An acceptor in a spherical valence band without spin–orbit coupling in an exchange field

The Luttinger parameters are γ₁ = 1 and γ₂ = γ₃ = 0.3. With spin-1 matrices J, in effective atomic units, H = 1.1p² − 0.9(p·J)² − 0.2J_z − 1/r. Enclose E, the lowest level with F_z = L_z + J_z = 1 and even parity, in the 3D continuum.

Bounds are rounded outwards (lower ones down, upper ones up). Gaps and percentages come from the printed numbers.

The bands' inverse masses are 0.4 and 2.2. At p = 0 the states J_z = 1, 0, −1 have energies −0.2, 0 and 0.2, so the lowest edge is E₀ = −0.2. The kinetic energy is ½p·Gp for a 9×9 matrix G, whose symmetric choice has eigenvalues −0.5 (×3), 1.3 (×5) and 4. The momenta commute, so 0.9iε_abc J_c can be added to G_ab for free, which makes them 0.4 (×8) and 5.8.

The kinetic energy is at least 0.2p², and the sector's lowest Coulomb level has n = 1, so E ≥ −1/(2·0.4·1²) − 0.2 ≥ −1.4500. From above, the trial function e^(−λr) with nℓ, m, spin = 1s, 0, 1 has ⟨H⟩ = 0.5λ² − λ − 0.2, and λ = 1 gives E ≤ −0.7.

To prove E ≥ ε, show that H − ε has no negative eigenvalue. For a share t of the kinetic energy, write H − ε = [t(p² + λ²)/2 − 1/r] + W. The bracket is diagonal in the Sturmians, which are Coulomb functions with the common exponent λ and ⟨1/r⟩ = 1. Its entries are tλn − 1, with n = radial nodes + ℓ + 1, so only the first few are negative. W is a sum of squares ‖Xψ‖². Projecting each Xψ on a few Sturmians can only lower it, and leaves a finite matrix (Bazley–Fox).

Take t = 0.39, λ = 2.2 and ε = −1.1439, so that W = ½p·(G − 0.39)p + diag(0.0001, 0.2001, 0.4001). Drop the last term, which is positive. Let c₁ to c₁₀ be ψ's coefficients on (nℓ, m, spin) = (1s, 0, 1), (2s, 0, 1), (3s, 0, 1), (3d, 2, −1), (3d, 1, 0), (3d, 0, 1), (4s, 0, 1), (4d, 2, −1), (4d, 1, 0), (4d, 0, 1). The bracket is nonnegative on all others, and on these it gives
  −0.142c₁² + 0.716c₂² + 1.574c₃² + 1.574c₄² + 1.574c₅² + 1.574c₆² + 2.432c₇² + 2.432c₈² + 2.432c₉² + 2.432c₁₀².
Projected on n ≤ 3, the term in p·(G − t)p adds
  0.6039(c₁ + (√2/3)c₂ − (√3/3)c₃ + (120/61)c₄ − (60√2/61)c₅ + (20√6/61)c₆ − (1/3)c₇ + (20√6/61)c₈ − (20√3/61)c₉ + (20/61)c₁₀)²
  + 0.6710(c₂ − (√2/2)c₇ + (60√3/61)c₈ − (30√6/61)c₉ + (30√2/61)c₁₀)²
  + 0.05215(c₄ − 0.5281c₅ + 0.3049c₆ + (√6/6)c₈ − 0.2156c₉ + 0.1245c₁₀)²
  + 0.01813(c₅ − 0.1570c₆ + (√6/6)c₉ − 0.06409c₁₀)²
  + 0.01440(c₆ + (√6/6)c₁₀)²
  + 0.04346(c₈ − 0.5281c₉ + 0.3049c₁₀)²
  + 0.01511(c₉ − 0.1570c₁₀)²
  + 0.01200(c₁₀)².
The sum has the diagonal 0.462, 1.52, 1.78, 3.96, 2.78, 1.98, 2.83, 4.82, 3.63, 2.84. Eliminating c₁₀ down to c₁ gives the pivots 2.84, 3.47, 3.89, 2.59, 1.94, 2.45, 2.71, 1.63, 0.999, 0.025. With no negative pivots, E ≥ −1.1439.

Now every square is projected on n ≤ N + 1 and ℓ ≤ max ℓ + 1. The upper bound is Rayleigh–Ritz's on n ≤ N, with its own λ, and both are checked in interval arithmetic.
N | max ℓ | functions | λ | t | lower | upper | gap/binding | seconds, given λ
1 | 0 | 1 | 2.1 | 0.398 | −1.109 | −0.70 | 0.49 | 0.08
2 | 1 | 2 | 2 | 0.398 | −1.063 | −0.70 | 0.44 | 0.08
3 | 2 | 6 | 2 | 0.398 | −1.044 | −1.008 | 0.043 | 0.1
5 | 4 | 17 | 2 | 0.398 | −1.0365 | −1.0274 | 0.011 | 0.1
7 | 5 | 31 | 2 | 0.398 | −1.0343 | −1.0310 | 0.0040 | 0.1
10 | 6 | 64 | 2 | 0.398 | −1.03313 | −1.03181 | 0.0016 | 0.1
14 | 7 | 104 | 2 | 0.398 | −1.03264 | −1.03220 | 5.3e-4 | 0.2
20 | 8 | 200 | 2 | 0.398 | −1.03243 | −1.032267 | 2.0e-4 | 0.3
28 | 10 | 358 | 2 | 0.398 | −1.032338 | −1.032279 | 7.1e-5 | 0.6
40 | 13 | 634 | 2 | 0.398 | −1.032303 | −1.032281 | 2.6e-5 | 2
The binding energy obeys 0.832281 ≤ E₀ − E ≤ 0.832303, and relative gaps use its lower end. The earlier lower bounds fall short of the best upper one by 50% (heaviest mass) and 13% (the worked projection).

Keeping only the lowest angular momenta, at N = 20 and the same λ, with t searched afresh:
max ℓ | its weight in ψ at N = 40 (uncertified) | lower | upper
0 | 0.87406 | −1.091 | −0.69
2 | 0.12593 | −1.03243 | −1.032263
4 | 2.3e-6 | −1.03243 | −1.032267
6 | 3.3e-11 | −1.03243 | −1.032267

The best Ritz function's moments (uncertified), with the first trial's in brackets, are ⟨1/r⟩ ≈ 1.73 (1.00), ⟨r⟩ ≈ 0.920 (1.50), ⟨p²⟩ ≈ 3.79 (1.00), ⟨J_z⟩ ≈ 0.833 (1.00) and ⟨J_z²⟩ ≈ 0.957 (1.00).

Other levels, bounded the same way:
sector | level | lower | upper | level − E ≥ | ≤
F_z = 0, even | 1 | −0.87473 | −0.87464 | 0.15755 | 0.15767
F_z = 1, odd | 1 | −0.45979 | −0.45978 | 0.57249 | 0.57253
F_z = 0, odd | 1 | −0.40464 | −0.40463 | 0.62764 | 0.62768

The sector's lowest level of H + gJ_z is concave in g, and its slope is the mean ⟨J_z⟩. So the chords between lower bounds at ±g and E ≤ −1.032281 enclose that mean.
g | lower at g | lower at −g | mean ≥ | ≤
0.06 | −0.982755 | −1.082635 | 0.825 | 0.840
0.006 | −1.027311 | −1.037305 | 0.8283 | 0.8374
0.0006 | −1.031803 | −1.032805 | 0.796 | 0.874